Casimir bounds for spins 1 on a gyroelongated pentagonal pyramid

All 11 sites have spin s = 1. H = Σ J Sᵢ·Sⱼ over 25 bonds:
J = 1 on the path 1–2–…–10, 1–5, 1–6, 1–7, 1–11, 2–7, 2–8, 2–11, 3–8, 3–9, 3–11, 4–9, 4–10, 4–11, 5–10, 5–11, 6–10
Bound E₀, the lowest of its 177,147 energies, by splitting H into solvable pieces.

Bounds are rounded outwards (lower ones down, upper ones up). Gaps, the slack and its shares come from the printed numbers.

If H is a sum of pieces, E₀ is at least the sum of their lowest eigenvalues. S(A) sums the spins on the sites A, so S(A)² = Σ s(s+1) + 2Σ Sᵢ·Sⱼ. Two such spins of sizes a and b, coupled to c (written a ⊗ b → c), have S(A)·S(B) = [c(c+1) − a(a+1) − b(b+1)]/2. Images are under the 10 symmetries generated by (2 5)(3 4)(6 7)(8 10) and (1 2 3 4 5)(6 7 8 9 10).

Minimizing each bond, E₀ ≥ −25×1×(1 + 1) = −50. That would need S₁·S(2,5,6,7,11) = −5×2 = −10, below its minimum −6.

A star is a site with some of its neighbours. A linear program shares the couplings among stars:
  0.5 S₁·S(2,5,6,7,11) ≥ −0.5×1×(5 + 1) = −3 [5 images]
  0.5 S₁₁·S(1…5) ≥ −0.5×1×(5 + 1) = −3
  0.5 S₆·S(1,5,7,10) ≥ −0.5×1×(4 + 1) = −2.5; likewise S₇·S(1,2,6,8), S₈·S(2,3,7,9), S₉·S(3,4,8,10) and S₁₀·S(4,5,6,9)
Pairs in several pieces get their full J: 2×0.5 = 1 on 1–2, 1–6, 1–11, 6–7 (and pairs equivalent by symmetry). So E₀ ≥ −5×3 − 3 − 5×2.5 = −30.5. No weights do better: ⟨Sᵢ·Sⱼ⟩ = −1.4 on 1–2; −1 on 1–6; −1.2 on 1–11; −1.5 on 6–7 (and images) obeys all such inequalities at this energy. But it makes S(1,2,11)² = 6 + 2×(−1.4 − 2×1.2) = −1.6, below its minimum 0.

Adding triangles:
  0.25 S₁·S(2,5) ≥ −0.25×1×(2 + 1) = −0.75; likewise S₂·S(1,3), S₃·S(2,4), S₄·S(3,5) and S₅·S(1,4)
  0.25 S(1,2,11)² ≥ 0; likewise S(1,5,11)², S(2,3,11)², S(3,4,11)² and S(4,5,11)²
  0.5 S(1,6,7)² ≥ 0; likewise S(2,7,8)², S(3,8,9)², S(4,9,10)² and S(5,6,10)²
Pairs in several pieces get their full J: 0.5 + 2×0.25 = 1 on 1–2; 2×0.5 = 1 on 1–11 (and pairs equivalent by symmetry). Subtract the squares' s(s+1) terms, 11.25×2 = 22.5. So E₀ ≥ −5×0.75 − 22.5 = −26.25. Bicliques such as S(1,2)·S(7,11) gain nothing.

S(A)², S(B)² and S(A)·S(B) commute, so mixed pieces are solvable too, bonded or not:
  −(3/74) S₁·S(2,3,4,8,10) + (1/148) S(2,3,4,8,10)² is least at 1 ⊗ 3 → 4: −(3/74)×3 + (1/148)×12 = −3/74 [10 images]
  (12/37) S₁·S(2,5,6,7,11) + (2/37) S(2,5,6,7,11)² is least at 1 ⊗ 3 → 2: (12/37)×(−4) + (2/37)×12 = −24/37 [5 images]
  −(2/37) S(1,2,11)·S(4,9,10) + (1/74) S(1,2,11)² + (1/37) S(4,9,10)² is least at 3 ⊗ 3 → 6: −(2/37)×9 + (1/74)×12 + (1/37)×12 = 0 [5 images]
  −(3/37) S₆·S(1,2,4,9,11) + (1/74) S(1,2,4,9,11)² is least at 1 ⊗ 3 → 4: −(3/37)×3 + (1/74)×12 = −3/37 [10 images]
  (11/37) S₁₁·S(1…5) + (5/74) S(1…5)² is least at 1 ⊗ 2 → 1: (11/37)×(−3) + (5/74)×6 = −18/37
  −(1/37) S₁·S(3,4,6,10) + (1/148) S(3,4,6,10)² is least at 1 ⊗ 2 → 3: −(1/37)×2 + (1/148)×6 = −1/74 [10 images]
  (15/37) S₆·S(1,5,7,10) + (5/74) S(1,5,7,10)² is least at 1 ⊗ 3 → 2: (15/37)×(−4) + (5/74)×12 = −30/37 [5 images]
Pairs in several pieces get their full J: 2×12/37 + 2×5/37 + 3×1/37 + 6×1/74 − 2×3/74 = 1 on 1–2; 5/37 + 4/37 + 4×1/37 + 2×1/74 − 4×1/37 − 4×3/74 − 2×2/37 = 0 on 1–3; 15/37 + 12/37 + 5/37 + 4/37 + 2/37 + 1/37 + 4×1/74 − 1/37 − 3/37 = 1 on 1–6; 5/37 + 4/37 + 1/37 + 4×1/74 − 1/37 − 2×3/74 − 2/37 − 2×3/37 = 0 on 1–8; 2×1/37 + 4×1/74 − 2×2/37 = 0 on 1–9; 12/37 + 11/37 + 2×4/37 + 8×1/37 − 2/37 = 1 on 1–11; 2×15/37 + 4/37 + 2/37 + 2×1/74 = 1 on 6–7; 5/37 + 2×1/74 − 2×3/37 = 0 on 6–8; 2×4/37 + 2×1/37 − 2×2/37 − 2×3/37 = 0 on 6–11 (and pairs equivalent by symmetry). Subtract the squares' s(s+1) terms, (365/74)×2 = 365/37. So E₀ ≥ −10×3/74 − 5×24/37 − 10×3/37 − 18/37 − 10×1/74 − 5×30/37 − 365/37 = −19.

Any state's mean energy bounds E₀ from above. A collinear state with 2, 4, 5, 6, 8 down frustrates 1–7, 1–11, 2–8, 3–9, 3–11, 4–5, 5–6, 9–10 and gives −17×1 + 8×1 = −9. In a coupled state Sᵢ acts as gᵢS(A) (projection theorem), with g = 1 at first. Joining A to B adds the energy K times the product S(A)·S(B), where K = Σ J gᵢgⱼ over the bonds between them:
  Align S(1,3) to 2: g = 1/2.
  Align S(5,9) to 2: g = 1/2.
  Align S(6,8) to 2: g = 1/2.
  S(6,8) with S₇, 2 ⊗ 1 → 1: product (2 − 6 − 2)/2 = −3, K = 2×1×(1/2) = 1, energy −3; g scales by (6 − 3)/2 = 3/2 and −1/2.
  S(1,3) with S₁₁, 2 ⊗ 1 → 2: product (6 − 6 − 2)/2 = −1, K = 2×1×(1/2) = 1, energy −1; g scales by (6 − 1)/6 = 5/6 and 1/6.
  S(1,3,11) with S₂, 2 ⊗ 1 → 1: product (2 − 6 − 2)/2 = −3, K = 2×1×(5/12) + 1×(1/6) = 1, energy −3; g scales by (6 − 3)/2 = 3/2 and −1/2.
  S(1,2,3,11) with S₁₀, 1 ⊗ 1 → 2: product (6 − 2 − 2)/2 = 1, K = 0, energy 0; g scales by 1/2 and 1/2.
  S₄ with S(6,7,8), 1 ⊗ 1 → 2: product (6 − 2 − 2)/2 = 1, K = 0, energy 0; g scales by 1/2 and 1/2.
  S(1,2,3,10,11) with S(5,9), 2 ⊗ 2 → 2: product (6 − 6 − 6)/2 = −3, K = 2×1×(5/16)×(1/2) + 2×1×(1/2)×(1/2) + 1×(1/8)×(1/2) = 0.875, energy −2.625; g scales by 1/2 and 1/2.
  S(1,2,3,5,9,10,11) with S(4,6,7,8), 2 ⊗ 2 → 0: product (0 − 6 − 6)/2 = −6, K = 53/64, energy −159/32.
So E₀ ≤ −2×3 − 1 − 2.625 − 159/32 = −467/32, with S = 0.

method | certified E₀ | relative gap to −16.643
25 bonds | ≥ −50.000 | 200%
+ 211 stars | ≥ −30.500 | 83%
+ 15 triangles | ≥ −26.250 | 58%
+ 20 bicliques | ≥ −26.250 | 58%
46 pieces as above | ≥ −19.000 | 14%
best mixed pieces found on pairs, ≤ 6 connected sites, stars or bicliques (0.1 s) | ≥ −18.975 | 14%
SDP, ⟨O†O⟩ ≥ 0 for O linear in the spins (9 moments, <0.1 s) | ≥ −23.876 | 43%
SDP, O quadratic (189 moments, 0.2 s) | ≥ −17.628 | 5.9%
collinear | ≤ −9.000 | 46%
coupled | ≤ −14.593 | 12%
matrix-product state (51 multiplets kept, S = 0, 2 s) | ≤ −16.643 | 0

Uncertified ⟨Sᵢ·Sⱼ⟩, averaged over images, in the matrix-product state (coupled state in brackets): −0.854 (−0.838) on 1–2, −0.449 (−0.366) on 1–6, −0.489 (−0.375) on 1–11, −1.089 (−0.975) on 6–7. The last split's slack, −16.643 + 19 = 2.357, divides among its pieces by how far their means in that state (from unrounded correlations) exceed their minima:
piece | mean | minimum | share with images
−(3/37) S₆·S(1,2,4,9,11) + (1/74) S(1,2,4,9,11)² | −0.019 | −3/37 | 26%
−(2/37) S(1,2,11)·S(4,9,10) + (1/74) S(1,2,11)² + (1/37) S(4,9,10)² | 0.088 | 0 | 19%
−(3/74) S₁·S(2,3,4,8,10) + (1/148) S(2,3,4,8,10)² | −0.003 | −3/74 | 16%
(15/37) S₆·S(1,5,7,10) + (5/74) S(1,5,7,10)² | −0.736 | −30/37 | 16%
(12/37) S₁·S(2,5,6,7,11) + (2/37) S(2,5,6,7,11)² | −0.593 | −24/37 | 12%
−(1/37) S₁·S(3,4,6,10) + (1/148) S(3,4,6,10)² | 0.005 | −1/74 | 8%
(11/37) S₁₁·S(1…5) + (5/74) S(1…5)² | −0.404 | −18/37 | 3%